Is there a bond in the 11nπ state of NH⁷⁺?

An electron in ℝ³ has H = −½Δ − 7/r_A − 1/r_B in atomic units, with A and B fixed R apart. In ξ = (r_A+r_B)/R and η = (r_B−r_A)/R, the level that becomes 11n in the united atom, 11nπ, has axial angular momentum m = 1, no node in ξ and 9 nodes in η. With its energy E(R), does W = E + 7/R have a well, or dip under its limit at infinite R?

Bounds are rounded outwards (lower ones down, upper ones up), with the well's depth rounded down and distances after "good to" up. The percentage comes from the printed numbers.

The levels 2pπ, 3dπ, … differ only in η nodes and never cross. At large R the first 9 go to A's n = 2 to 10, so 11nπ ends at −49/242 on A, with n = 11 and parabolic numbers n₁ = 0, n₂ = 9. There W ≈ −0.2025 + 6/R − 297/(14R²) − 451.9/R³ (uncertified), which repels at long range through the charges 1 and 6 of the fragments.

With E = −2p²/R², 2r_Ar_B(H−E) is the sum of X = −∂(ξ²−1)∂ + 1/(ξ²−1) + p²(ξ²−1) − 8Rξ on ξ > 1 and Y = −∂(1−η²)∂ + 1/(1−η²) + p²(1−η²) − 6Rη on |η| < 1. X's lowest eigenvalue α and Y's tenth β grow with p and cancel at the level, so 11nπ lies above a trial energy exactly when α + β > 0 there. On Laguerre and Legendre series, X and Y are diagonal plus a sum of squares. Dropping the squares beyond a cut gives exact floors under α and β, and zeroing the coefficients beyond it gives ceilings.
An uncertified scan of the curve suggests three distances, and their energies the trial value W = −0.1252, where p² = 3.5R + 0.0626R²:
R = 40, p² ≈ 240.16: α ≥ −280 and β ≥ 288, so α + β ≥ 8.
R = 50, p² ≈ 331.50: α ≤ −350.32 and β ≤ 350.29, so α + β ≤ −0.03.
R = 60, p² ≈ 435.36: α ≥ −420.58 and β ≥ 420.61, so α + β ≥ 0.03.
So W is under −0.1252 at 50 but above it at 40 and 60, and has a minimum between. Shorter cuts at N Laguerre and L Legendre terms show how many that takes:
N | L | W(40) ≥ | W(50) ≤ | W(60) ≥ | well? | time
2 | 17 | −0.32710 | −0.08264 | −1.26330 | undecided | 20 ms
2 | 19 | −0.24504 | −0.09715 | −0.79760 | undecided | 20 ms
2 | 21 | −0.15834 | −0.11230 | −0.55653 | undecided | 20 ms
2 | 24 | −0.13681 | −0.12483 | −0.25310 | undecided | 20 ms
3 | 27 | −0.11489 | −0.12528 | −0.12538 | undecided | 20 ms
4 | 27 | −0.11453 | −0.12530 | −0.12511 | yes | 20 ms

Closer triples narrow it. W(46) is at least 0.0020 under W(44) and 8.5×10⁻⁵ under W(48). W(45.6) is at least 6.0×10⁻⁶ under W(45.4) and 2.0×10⁻⁶ under W(45.8). W(45.62) is at least 4.6×10⁻⁸ under W(45.6) and 2.1×10⁻⁸ under W(45.64). So a minimum lies within 0.02 of 45.62, where W ≤ −0.125468.

Here are more enclosures along 11nπ. The kinetic energy T, and W's slope, which the virial theorem gives as −(W+T)/R from unrounded values, are uncertified.
R | E | W + 49/242 | T | slope
27 | [−0.3190, −0.3189] | [0.1427, 0.1429] | 0.303 | −0.0090
36 | [−0.2991, −0.2990] | [0.0978, 0.0980] | 0.202 | −0.0027
46 | [−0.27764, −0.27763] | [0.07701, 0.07703] | 0.124 | 3.3×10⁻⁵
57 | [−0.24796, −0.24795] | [0.07732, 0.07734] | 0.124 | 1.5×10⁻⁵
72 | [−0.22226, −0.22225] | [0.07744, 0.07746] | 0.125 | 3.3×10⁻⁶
110 | [−0.2138, −0.2137] | [0.0523, 0.0525] | 0.200 | −0.00045

To cover the gaps between these points, note that the product RE falls as R grows, with slope −T. So a floor under E at R keeps W ≥ −0.1258 inwards as far as (RE + 7)/(−0.1258):
E(72) ≥ −0.22226 gives RW ≥ −9.00272, good to 71.57.
E(71.57) ≥ −0.22284 gives RW ≥ −8.9486588, good to 71.14.
E(71.14) ≥ −0.22344 gives RW ≥ −8.8955216, good to 70.72.
E(70.72) ≥ −0.22402 gives RW ≥ −8.8426944, good to 70.3.
E(70.3) ≥ −0.22462 gives RW ≥ −8.790786, good to 69.88.
E(69.88) ≥ −0.22522 gives RW ≥ −8.7383736, good to 69.47.
E(69.47) ≥ −0.22581 gives RW ≥ −8.6870207, good to 69.06.
E(69.06) ≥ −0.22641 gives RW ≥ −8.6358746, good to 68.65.
E(68.65) ≥ −0.22702 gives RW ≥ −8.584923, good to 68.25.
E(68.25) ≥ −0.22761 gives RW ≥ −8.5343825, good to 67.85.
In all, 116 steps reach 0, the shortest 0.11 long at R = 45.8. W ≥ −0.12555 takes 227 steps (4.3 s). W ≥ −0.12548 takes 462 steps (8.6 s).

So the least W for R ≤ 72 is in [−0.12548, −0.125468], a gap of 2.7% of the depth 0.000437 that comes next. Leaving the well outwards costs at least 0.000437 hartree, as W(72) ≥ −0.125031. Its bottom is at least 0.076 above −49/242, so this well is only metastable.